Cluster expansion of a lattice gas on the checkerboard lattice: how to share the energy among clusters

The infinite checkerboard lattice consists of the integer points (x, y) with x + y odd, with metric R² = x² + y². Only symmetries that also keep the grid of points with x and y both even count. Each site has an occupation n = 0 or 1, and H = Σ V nᵢnⱼ + Σ W nᵢnⱼnₖ + Σ Y nᵢnⱼnₖnₗ − Σ μ nᵢ, counting each pair once, with couplings labelled by symmetry class. W acts on every image of the right triangle (−1,0), (1,0), (0,1) (2 per site). Y acts on every image of the square (1,0), (0,1), (2,1), (1,2) (1/2 per site).

class | R² | example | pairs per site
1 | 2 | (1,0) to (0,1) | 2
2 | 4 | (−1,0) to (1,0) | 1
2′ | 4 | (0,1) to (2,1) | 1

Bound the ground-state energy per site, E₀, for (V₁, V₂, V₂′, W, Y, μ) = (3, 1, −1, 1, 1, 14), (3, 1, −1, 1, −1, 15) and (3, 2, 1, 1, 1, 19).

With spatial averages θ = ⟨n⟩, P = ⟨nᵢnⱼ⟩, T = ⟨nᵢnⱼnₖ⟩ and U = ⟨nᵢnⱼnₖnₗ⟩, the energy per site is E = 2V₁P₁ + V₂P₂ + V₂′P₂′ + 2WT + (1/2)YU − μθ. If a cluster's energy ε averages to E over its symmetry images, then E₀ ≥ min ε. Equal shares divide each coefficient by the number of such terms in the cluster. Optimized shares, from a linear program, move weight between terms that are congruent under the lattice's symmetries. Consistent marginals also allow differences of congruent products that are not in H, which average to zero too. Every bound is checked exactly on all states. The clusters need not be nested, and a site's letter also stands for its value.

sites | cluster | terms in θ, P₁, P₂, P₂′, T, U | states up to symmetry
8 | a (0,−1), b (−1,0), c (1,0), d (0,1), e (2,1), f (1,2), g (3,2), k (2,3) | 8, 10, 4, 2, 8, 1 | 76
9 | a (1,−2), b (0,−1), c (2,−1), d (−1,0), e (1,0), f (3,0), g (0,1), k (2,1), l (1,2) | 9, 12, 4, 4, 8, 2 | 168
12 | a (0,−1), b (2,−1), c (−1,0), d (1,0), e (3,0), f (0,1), g (2,1), k (−1,2), l (1,2), m (3,2), o (0,3), p (2,3) | 12, 16, 8, 6, 16, 1 | 570

For (3, 1, −1, 1, 1, 14), take particles only where x ≡ 0 mod 2 (2-site cell). Its moments (θ, P₁, P₂, P₂′, T, U) are (1/2, 0, 1/2, 1/2, 0, 0), so E₀ ≤ −7. The table gives a lowest state of each cluster under equal shares, and its lower bounds. Gaps, in brackets, are relative to the ordering energy (a uniformly random configuration’s energy minus this one’s), −167/32 + 7 = 57/32. Consistent marginals gain nothing over optimized shares on these clusters.

sites | lowest state | equal | optimized
8 | 11011011 | −38/5 (34%) | −7
9 | 111101111 | −143/18 (53%) | −7
12 | 111010010111 | −17/2 (84%) | −7

So E₀ = −7. On 8 sites equal shares pick 11011011, which, averaged over the cluster's symmetries, gives ⟨cd⟩ = 0 but ⟨ab⟩ = 1, although these are congruent.

For (3, 1, −1, 1, −1, 15), take vacancies only where y ≡ 1 mod 4 (4-site cell). Its moments are (3/4, 1/2, 1/2, 3/4, 1/4, 1/2), so E₀ ≤ −33/4. Gaps, in brackets, are relative to the ordering energy, −185/32 + 33/4 = 79/32. Consistent marginals gain nothing over optimized shares on these clusters.

sites | lowest state | equal | optimized
8 | 11011011 | −167/20 (4.1%) | −33/4
9 | 111101111 | −53/6 (24%) | −33/4
12 | 111011110111 | −28/3 (44%) | −33/4

So E₀ = −33/4.

For (3, 2, 1, 1, 1, 19), take vacancies only at (1,0), with periods (2,2), (2,−2) (4-site √2×√2 cell). Its moments are (3/4, 1/2, 1/2, 1/2, 1/4, 0), so E₀ ≤ −37/4. Gaps, in brackets, are relative to the ordering energy, −223/32 + 37/4 = 73/32. Consistent marginals gain nothing over optimized shares on these clusters.

sites | lowest state | equal | optimized
8 | 11011011 | −197/20 (26%) | −37/4
9 | 111101111 | −98/9 (72%) | −37/4
12 | 111010011111 | −127/12 (58%) | −37/4

So E₀ = −37/4.

The linear programs for the two largest clusters took 0.07 s on 9 sites and 0.2 s on 12 sites.